Two equal rooms joined by two doors

The hard box 0 < x < 16, 0 < y < 5 has a thin hard wall at x = 8, open for 0 < y < 1 and 2 < y < 5. Bound the lowest levels of the continuum −∇².

Bounds, including those on the lowest level's shift, are rounded outwards (lower ones down, upper ones up). Gaps and the shift come from the printed numbers.

Without the wall, the first levels are 281π²/6400 = 0.4333 and 89π²/1600 = 0.5490. With the doors shut, the first is 89π²/1600 = 0.5490. At energy E, the mode sin qy with q = mπ/5 has κ = √(q² − E), and with unit value at the wall and zero at both ends, its slope drops there by D = 2κ coth 8κ.

Weinstein's method lowers the levels by relaxing ψ = 0 on the wall to the single condition ∫gψ dy = 0. Take g = 5 on (1, 1.25), 4 on (1.25, 1.75) and 12 on (1.75, 2), so that G = ∫g sin qy dy = [5 cos(q) − cos(5q/4) + 8 cos(7q/4) − 12 cos(2q)]/q. At E = 0.506:

m | κ | D | G | G²/D ≤
1 | 0.3335i | −1.301 | 5.191 | −20.71
2 | 1.036 | 2.072 | 5.213 | 13.12
3 | 1.7456 | 3.491 | 0.514 | 0.08
4 | 2.4105 | 4.821 | −3.671 | 2.80
5 | 3.060 | 6.120 | −3.386 | 1.88
6 | 3.702 | 7.404 | −0.038 | 0.01
7 | 4.3403 | 8.681 | 1.980 | 0.46
8 | 4.976 | 9.952 | 0.752 | 0.06
9 | 5.610 | 11.22 | −1.326 | 0.16
10 | 6.243 | 12.49 | −1.114 | 0.10

The later terms add at most 1.65, for a total of at most −0.39. A negative total means that the constraint removes the one level below E, so λ₁ ≥ 0.506. From above, let ψ solve −∇²ψ = Eψ in each room. Across the doors it is piecewise linear, with 0 at the ends and 1 at 0.5, 5 at 2.5 and 6 at 3.5. Its transform is F = [4 sin(q/2) − 2 sin(q) − 10 sin(2q) + 9 sin(5q/2) + 5 sin(7q/2)]/q². At E = 0.512:

m | κ | D | F | F²D ≤
1 | 0.34237i | −1.608 | 9.106 | −133.3
2 | 1.033 | 2.066 | −6.449 | 86.0
3 | 1.744 | 3.488 | −0.068 | 0.1
4 | 2.4093 | 4.819 | 2.387 | 27.5
5 | 3.059 | 6.118 | 0.811 | 4.1
6 | 3.7014 | 7.403 | −0.112 | 0.1
7 | 4.3396 | 8.679 | −0.424 | 1.6
8 | 4.9754 | 9.951 | 0.213 | 0.5
9 | 5.609 | 11.22 | 0.781 | 6.9
11 | 6.874 | 13.75 | −0.523 | 3.8

The modes that the table skips have F = 0. The later terms add at most 2.2, for a total of at most −0.5. This has the sign of ∫|∇ψ|² − Eψ², so λ₁ ≤ 0.512. With several functions of each kind the sums become matrices, whose negative eigenvalues count the levels. The first row below starts afresh, with a constant g on each piece of wall and a single hat function in each door, and later rows subdivide these, most finely near the wall's tips. Levels that the first row already fixes to within 0.05% are left out.

functions g, ψ | λ₁ | λ₃ | λ₅ | λ₁'s gap/shift | time
1, 2 | 0.503 to 0.521 | 0.844 to 0.893 | 1.423 to 1.474 | 44% | 0.1 s
4, 5 | 0.5066 to 0.5103 | 0.8540 to 0.8640 | 1.437 to 1.450 | 9.0% | 0.1 s
8, 12 | 0.50766 to 0.50854 | 0.8567 to 0.8591 | 1.439 to 1.443 | 2.2% | 0.2 s
18, 27 | 0.508003 to 0.508075 | 0.8575 to 0.8578 | 1.440 to 1.441 | 0.18% | 0.2 s

The shift of λ₁ from the shut room is 0.04092 to 0.04100, and the table divides by the first. This shift is also the splitting from the lowest odd state, since that ignores the doors.